Carrying a lower bound's operators from one molecule to another: 9 electrons in 6 orbitals of SeF at 2.55 Å

SeF, with its nuclei 2.55 Å apart along z. We keep 9 electrons in 6 atom-centred combinations of ROHF/def2-SVP orbitals of the doublet, and freeze the other 34. They are 1 = s(Se), 2 = py(F), 3 = px(F), 4 = p(Se→F), 5 = p(F→Se), 6 = py(Se).

Let a_p and b_p remove an up and a down electron from orbital p, and E_pq = a_p†a_q + b_p†b_q. Then H = Σ h_pq E_pq + ½ Σ (pq|rs) (E_pq E_rs − δ_qr E_ps) is defined by these rounded integrals, with h_pq = h_qp and (pq|rs) = (qp|rs) = (rs|pq). Any others are set to zero. That can drop small repulsion integrals, apart from their mean field, which we add to h. With that and the rounding, this H is only a model of the active space. Energies are in millihartree.
h11 = −3085, h22 = −4855, h33 = −4856, h44 = −2761, h55 = −4914, h66 = −2568, h14 = −282, h15 = 26, h26 = −2, h45 = −20
(11|11) = 494, (11|22) = 196, (11|33) = 196, (11|44) = 431, (11|55) = 211, (11|66) = 446, (22|22) = 896, (22|33) = 808, (22|44) = 234, (22|55) = 799, (22|66) = 195, (33|33) = 898, (33|44) = 234, (33|55) = 800, (33|66) = 194, (44|44) = 435, (44|55) = 258, (44|66) = 387, (55|55) = 891, (55|66) = 208, (66|66) = 445
(14|14) = 88, (16|16) = 99, (23|23) = 44, (25|25) = 47, (35|35) = 47, (45|45) = 6, (46|46) = 25
(11|14) = −11, (11|26) = −2, (11|45) = −3, (22|14) = 43, (22|15) = −12, (22|26) = −3, (22|45) = −13, (33|14) = 43, (33|15) = −12, (33|26) = −2, (33|45) = −13, (44|14) = 23, (44|15) = 3, (44|45) = 5, (55|14) = 50, (55|15) = −12, (55|45) = −11, (66|14) = 3, (66|26) = −2
(14|15) = −4, (14|26) = 2, (14|45) = 10, (16|24) = 3, (16|25) = 2, (16|46) = 5, (16|56) = −2, (25|46) = 2

E₀ is the lowest energy of this finite-basis H for 9 electrons with total spin 1/2. ⟨H⟩ is linear in the moments γ_pq = ⟨E_pq⟩ and Γ(pq|rs) = ⟨E_pq E_rs⟩ − δ_qr γ_ps, the spin-free one- and two-electron reduced density matrices (RDMs). As H is real, we can take the state to be real, with γ_pq = γ_qp and Γ(pq|rs) = Γ(rs|pq) = Γ(qp|sr). Minimizing ⟨H⟩ over all values of the moments that meet a chosen set of necessary conditions is a semidefinite program, and gives a lower bound (the variational 2-RDM method, or bootstrap).

Our operators are the excitations E_pq, the triplet excitations M_pq = √6 b_p†a_q, the singlet pairs S_pq = b_q a_p + b_p a_q, the triplet pairs T_pq = √6 a_q a_p, the hole pairs S† and T†, and c_p = √2 a_p and c†. The square roots only clear fractions. Averaging a state over all directions of its spin leaves γ and Γ unchanged, so we always do so, for trial states too. Then γ and Γ determine the averages of our operators' products.

The N-representability conditions that we impose are:
- Sum rules, two for the number of electrons and one for the total spin: Σ γ_pp = 9, Σ_r Γ(pq|rr) = 8γ_pq and Σ Γ(pq|qp) = −24.
- Box bounds: 0 ≤ γ_pp ≤ 2, 0 ≤ Γ(pp|qq) ≤ 4, and any other γ is within ±1 and Γ within ±2.
- ⟨A†A⟩ ≥ 0 for each single operator A above.
- The square O†O has ⟨O†O⟩ ≥ 0 for every real combination O of the operators in a chosen basis, so that their moment matrix ⟨A†B⟩ is positive semidefinite. It has a block for each type of operator, and the constant 1 counts as type E. Complete blocks give the P (S, T), Q (S†, T†) and G (E, M) conditions.

This H is small enough to diagonalize, so we do that first. To make a trial state, we take the main kets of the exact lowest state, and optimize and round their amplitudes. This trial state, which we don't normalize, gives an upper bound. In its kets, pq creates the singlet pair a_p†b_q† + a_q†b_p†, pp creates a_p†b_p†, and a lone p creates a_p†.
ψ = 50|11 22 33 45 6⟩ + 36|11 22 33 55 6⟩ + 10|11 22 33 46 5⟩ + 8|11 22 33 44 6⟩ − 6|11 33 55 66 2⟩ − 3|15 22 33 44 6⟩ − 3|22 33 44 55 6⟩ − 2|11 33 45 66 2⟩ − 2|14 22 33 55 6⟩
Its energy is U ≈ −21272.336. The orbitals hold 1.99, 1.99, 2.00, 0.78, 1.23 and 1.01 electrons. By the gap we mean U minus the lower bound, and by a gain or loss a rise or fall of the lower bound. We also solve with complete blocks beforehand, and use that bound and E₀ to judge our progress and decide when to stop.

We start from 36 operators, and add 5 by a quick search that, after each solve, takes the candidate with the highest estimated gain per operator. That gives this basis:
Complete blocks: S†, T†
Block E: E33, E44, E54, E55, E66
The bound is then −21295.17.

At each step we look for single operators or small groups that would rule out the current minimizer, and shortlist them, mainly by cheap estimates that use ψ. We try each candidate by solving again, and keep the one that raises the bound most per operator. Those that we show or work through are picked afterwards: the winner, and a sample that favours large gains and violations. Choices are made before rounding, and ties or very near ties are broken arbitrarily. Gains, losses and computed bounds follow from the rounded gaps, so a very small gain or loss shows as zero. Moments, matrix entries, weights and other diagnostics are each rounded from unrounded values, so they can disagree in the last digits, or show as zero when small. Numbers are computed in floating point unless they are called proved. Proved bounds are rounded outwards, and the windows between them come from the printed numbers, as do percentages. By the minimizer we mean the optimal moments, taken near their analytic centre if they aren't unique.

The dual solution is a certificate: it writes ⟨H⟩ as the bound plus nonnegative terms, such as weighted squares. A term's slack is its value in ψ, so the slacks add up to the gap and show where the bound, or ψ, falls short. In a tight certificate, an operator's square can therefore have a large weight only if the operator nearly annihilates ψ. A certificate's split into squares isn't unique, so squares that we quote in different places can come from different splits. If a square averages to −v at the minimizer, forcing it up to zero should raise the bound by about kv²/2, where k is its stiffness. A new operator often gains more than that, since it allows other squares too. One extra solve gives the stiffness of every square: 1/k = gᵀ(∇²Φ)⁻¹g, where g is the gradient of that average with respect to the independent moments, and Φ = −μ Σ log det is the interior-point solver's barrier, summed over the blocks and scalar inequalities, at the central path's point with μ = gap/200.

Step 1. The gap is 22.83. We try 15 candidates, and show 7.
Slack in each block or other part of the certificate, leaving out any that rounds to zero: single operators 3.4, E 2.1, S† 8.6, T† 8.7.
add | lowest eigenvector of the enlarged matrix | eigenvalue −v | eigenvector's square in ψ | k | kv²/2 | gain
E11 | 0.6 E33 − 0.4 E44 − 0.4 E66 − 0.3 E11 + … | −0.012 | 0.0071 | 11000 | 0.79 | 1.91
E14 | 0.7 E14 − 0.6 E66 + 0.3 E55 + 0.1 E33 + … | −0.13 | 0.009 | 730 | 6.2 | 7.32
E22 | 0.5 E55 − 0.5 E66 + 0.4 E22 − 0.4 E54 + … | −0.037 | 0.015 | 820 | 0.56 | 2.96
E25, E46 | 0.7 E46 + 0.7 E25 | −0.18 | 0.21 | 60 | 1.0 | 0.55
E41 | 0.6 E66 + 0.5 E44 − 0.4 E55 − 0.2 E41 + … | −0.029 | 0.027 | 6400 | 2.7 | 4.11
E64, E65 | 0.9 E64 − 0.3 E65 | −0.15 | 0.081 | 84 | 0.95 | 1.98
M24, M56 | 0.8 M24 − 0.6 M56 | −0.50 | 0.37 | 7.5 | 0.94 | 0.52
We keep E14, which moves an electron from p(Se→F) to s(Se). Since E14 puts an electron into the nearly full s(Se), it nearly annihilates ψ, and its square averages to only 0.0092 there. The new certificate has E14 in the square of E44 + 0.99 E66 − 0.85 E33 − 0.59 E14 + …, with weight 77, and its cross terms with E14 supply 77 of the coefficient 86 of Γ(14|33) in ⟨H⟩.

In tables, O combines the new operators, and perhaps some already in the basis, so that its square has a negative average at the minimizer.

Steps 2 to 4, showing only what we keep:
step | gap | add | O | ⟨O†O⟩ | in ψ | gain
2 | 15.51 | E26 | E55 − 0.9 E26 − 0.8 E44 − 0.6 E54 | −0.092 | 0.084 | 2.39
3 | 13.12 | E45 | E44 − 0.8 E66 − 0.2 E45 + 0.2 E54 | −0.055 | 0.062 | 1.76
4 | 11.36 | E41 | E14 − E44 + 0.7 E55 − 0.5 E54 + 0.2 E41 + 0.2 E45 | −0.038 | 0.041 | 1.53

With 4 operators added, the gap is 9.83. We stop here, and accept this gap against the 3.82 that complete blocks would leave. We try removing each operator in turn, but drop none.

The sum-of-squares certificate for the conditions that we chose, rounded to rational numbers and verified in exact arithmetic, proves E₀ ≥ −21282.17. These are some of its main squares:
weight | operator | slack
203 | S14† + 0.15 S45† + 0.13 S44† + 0.09 S15† + … | 0.1
134 | T16† + 0.11 T56† + 0.09 T46† + 0.03 T12† + … | 0.5
119 | S55† + 0.2 S45† + 0.09 S33† + 0.07 S15† + … | 0.02
93 | E66 + 0.92 E44 − 0.71 E33 + 0.52 E54 + … | 0.2
Since S14† puts an electron into the nearly full s(Se), it nearly annihilates ψ, and its square averages to only 0.0028 there.
To see why S55† and S45† go together, note that S55†|11 22 33 44 6⟩ = −S45†|11 22 33 45 6⟩. These kets have amplitudes 8 and 50 in ψ, so they cancel in S55† + 0.16 S45†. Its square averages to 0.00053 in ψ, against 0.045 for S55† alone.
Note that E66|11 22 33 45 6⟩ = 0.5 E33|11 22 33 45 6⟩. So this ket of ψ is annihilated by E66 − 0.5 E33. Its square averages to 0.008 in ψ, against 1.0 for E66 alone.

With the trial state, we have proved −21282.17 ≤ E₀ ≤ −21272.33, a window of 9.84. Our earlier diagonalization gave E₀ ≈ −21272.83, so the lower bound is off by 9.34 and the upper by 0.50.

The next molecule: The radical CH₂ClS (SMILES [S]CCl), with its S–C bond stretched from 1.78 to 2.30 Å. Its heavy atoms lie in the xy plane. We keep 9 electrons in 6 atom-centred combinations of ROHF/6-31G orbitals of the doublet, and freeze the other 32. They are 1 = p(Cl), 2 = s(S), 3 = p(S), 4 = sp(C→S), 5 = p(S→C), 6 = pz(S). We choose molecules whose active orbitals, when localized, have the same pattern of σ and π bonds, if any. We number each one's orbitals to match the last as well as we can, by their integrals and mean-field density, and carry each operator over by those numbers. H now has these integrals:
h11 = −2164, h22 = −3616, h33 = −3095, h44 = −2567, h55 = −3228, h66 = −3113, h12 = −3, h13 = −6, h14 = −62, h15 = −2, h23 = −22, h24 = −62, h25 = −221, h34 = −10, h35 = −14, h45 = −154
(11|11) = 534, (11|22) = 146, (11|33) = 154, (11|44) = 257, (11|55) = 164, (11|66) = 150, (22|22) = 538, (22|33) = 471, (22|44) = 237, (22|55) = 473, (22|66) = 478, (33|33) = 468, (33|44) = 245, (33|55) = 430, (33|66) = 421, (44|44) = 671, (44|55) = 306, (44|66) = 246, (55|55) = 510, (55|66) = 435, (66|66) = 480
(14|14) = 2, (23|23) = 100, (24|24) = 2, (25|25) = 91, (26|26) = 103, (35|35) = 31, (36|36) = 26, (45|45) = 8, (56|56) = 31
(11|12) = −2, (11|13) = −2, (11|23) = 11, (11|24) = −5, (11|25) = 18, (11|34) = 4, (11|35) = 7, (22|12) = 2, (22|13) = −2, (22|24) = 7, (22|25) = −24, (22|45) = −8, (33|12) = 2, (33|24) = 3, (33|25) = 15, (44|13) = 2, (44|14) = −8, (44|15) = 2, (44|24) = −19, (44|25) = 55, (55|14) = −2, (55|24) = 4, (55|25) = 43, (55|45) = 6, (66|24) = 3, (66|25) = 15
(23|35) = 17, (24|25) = −8, (25|45) = 12, (26|56) = 17

As before, we first diagonalize H, solve with complete blocks, and make a trial state:
ψ = 100|11 22 33 45 6⟩ + 63|11 22 33 55 6⟩ + 56|11 22 33 44 6⟩ − 18|15 22 33 44 6⟩ + 13|14 22 33 55 6⟩ + 12|11 22 33 56 4⟩ − 6|11 24 33 55 6⟩ − 5|11 33 44 55 6⟩ − 3|11 25 33 44 6⟩ − 2|11 22 44 55 6⟩ − 2|22 33 44 56 1⟩
Its energy is U ≈ −16025.942, and its correlation energy, counted from the determinant of its most occupied natural orbitals, is 36. The orbitals hold 1.96, 1.99, 2.00, 0.99, 1.05 and 1.00 electrons, each rounded separately.

With the same 45 operators, the bound is −16052.07 and the gap is 26.13. This is what removing some of them would lose, for the last H and for this one:
operator | loss before | loss now
E54 | 29.7 | 15.0
E55 | 15.53 | 18.7
S16† | 14.57 | 14.9
S45† | 40.7 | 378
T26† | 27.6 | 216.0
T45† | 9.07 | 397

Step 1. The gap is 26.13. We try 27 candidates, and show 6.
The off-diagonal moments that lower the minimizer's energy most, relative to ψ, are Γ(25|44) = −0.10 (0.02 in ψ; coefficient 110 in ⟨H⟩, counting every term with this moment), Γ(26|62) = −1.08 (−1.00 in ψ; coefficient 103 in ⟨H⟩), γ14 = 0.24 (0.19 in ψ; coefficient −124 in ⟨H⟩) and Γ(56|65) = −0.86 (−0.65 in ψ; coefficient 31 in ⟨H⟩).
add | eigenvector | −v | in ψ | k | kv²/2 | gain
E12 | 0.7 E44 + 0.5 E12 − 0.3 E45 − 0.3 E55 + … | −0.027 | 0.012 | 6800 | 2.5 | 5.14
E25 | 0.7 E25 + 0.5 E44 − 0.4 E66 − 0.1 E45 + … | −0.11 | 0.018 | 530 | 3.2 | 6.94
E34 | 0.8 E34 − 0.5 E44 + 0.2 E66 + 0.2 E45 + … | −0.012 | 0.013 | 43 | <0.01 | 0.01
E64, E65 | 0.8 E65 − 0.6 E64 + … | −0.32 | 0.058 | 32 | 1.6 | 1.34
M25, M44, M55 | 0.6 M44 + 0.6 M55 − 0.5 M25 | −0.38 | 0.071 | 110 | 7.9 | 10.40
T15, T45 | T45 − 0.2 T15 | −0.17 | 0.044 | 340 | 4.9 | 4.28
We keep E25, which moves an electron from p(S→C) to s(S). The new certificate has E25 in the square of E44 + 0.4 E25 − 0.35 E45 + 0.33 E54 + …, with weight 171.

Step 2. The gap is 19.19. We try 24 candidates, and show 6.
Slack by part: single operators 4.5, E 3.2, S† 6.1, T† 5.4.
Terms with most slack, taking at most one from each block: the square of T45 with weight 32 has 4.5; the square of T46† + 0.9 T56† + 0.53 T26† + 0.13 T16† + … with weight 20 has 4.3.
Off the diagonal, the energy is lowered most by γ25 = 0.055 (0.032 in ψ; coefficient −442 in ⟨H⟩), Γ(26|62) = −1.07 (−1.00 in ψ; coefficient 103 in ⟨H⟩) and γ14 = 0.25 (0.19 in ψ; coefficient −124 in ⟨H⟩).
add | eigenvector | −v | in ψ | k | kv²/2 | gain
E42 | 0.7 E44 + 0.5 E25 + 0.3 E54 − 0.1 E42 + … | −0.016 | 0.013 | 9700 | 1.2 | 2.46
E51 | 0.8 E44 − 0.3 E45 + 0.3 E14 − 0.09 E51 + … | −0.0019 | 0.011 | 54000 | 0.10 | 0.25
E64, E65 | 0.8 E65 − 0.6 E64 + … | −0.30 | 0.058 | 21 | 0.95 | 1.12
M44, M51, M55 | 0.7 M55 + 0.7 M44 + 0.2 M51 | −0.28 | 0.049 | 110 | 4.3 | 5.03
M44, M55 | 0.7 M55 + 0.7 M44 | −0.19 | 0.092 | 140 | 2.5 | 3.83
T15, T45 | T45 − 0.2 T15 | −0.18 | 0.046 | 320 | 5.2 | 4.59
We keep E42, which moves an electron from s(S) to sp(C→S).

Steps 3 to 6, showing only what we keep:
step | gap | add | O | ⟨O†O⟩ | in ψ | gain
3 | 16.73 | T15, T45 | T45 − 0.2 T15 | −0.18 | 0.038 | 4.25
4 | 12.48 | M45, M54, M55, M66 | M45 + M55 − 0.6 M54 − 0.2 M66 | −0.36 | 0.12 | 3.73
5 | 8.75 | M33 | M54 − 0.6 M55 + 0.3 M33 | −0.18 | 0.12 | 1.47
6 | 7.28 | M51 | M54 − 0.6 M55 − 0.2 M51 + 0.2 M66 | −0.13 | 0.085 | 1.71

With 10 operators added, the gap is 5.57. We stop here to keep the program small. We try removing each operator in turn, and drop E14, E26, T15 and T45, which add little. The gap is then 5.59.

The sum-of-squares certificate for the conditions that we chose, rounded to rational numbers and verified in exact arithmetic, proves E₀ ≥ −16031.54. These are some of its main squares:
weight | operator | slack
147 | T26† + 0.17 T56† + 0.16 T46† + … | 0.3
131 | E44 + 0.51 E25 + 0.36 E54 − 0.35 E45 + … | 0.7
80 | T16† + 0.18 T46† + … | 0.1
31 | M55 + 0.8 M45 − 0.75 M54 − 0.21 M66 + … | 2.6
The operator T56† + T46† puts an electron into the bonding combination of p(S→C) and sp(C→S), φ5 + φ4 (where φ_p is orbital p), which already holds 1.90 electrons. So its square averages to only 0.29 in ψ, against 1.6 for T56† alone.

With the trial state, we have proved −16031.54 ≤ E₀ ≤ −16025.94, a window of 5.60, or 16% of ψ's correlation energy. Our earlier diagonalization gave E₀ ≈ −16026.13, so the lower bound is off by 5.41 and the upper by 0.19.

Here is a summary, with the gap that each H has if we give it the final basis, or complete blocks:
molecule | gap at first | added | dropped | kept | gap then | with the final basis | with complete blocks
1 | 22.83 | 4 | 0 | 45 | 9.83 | 16.11 | 3.82
2 | 26.13 | 10 | 4 | 51 | 5.59 | 5.59 | 1.524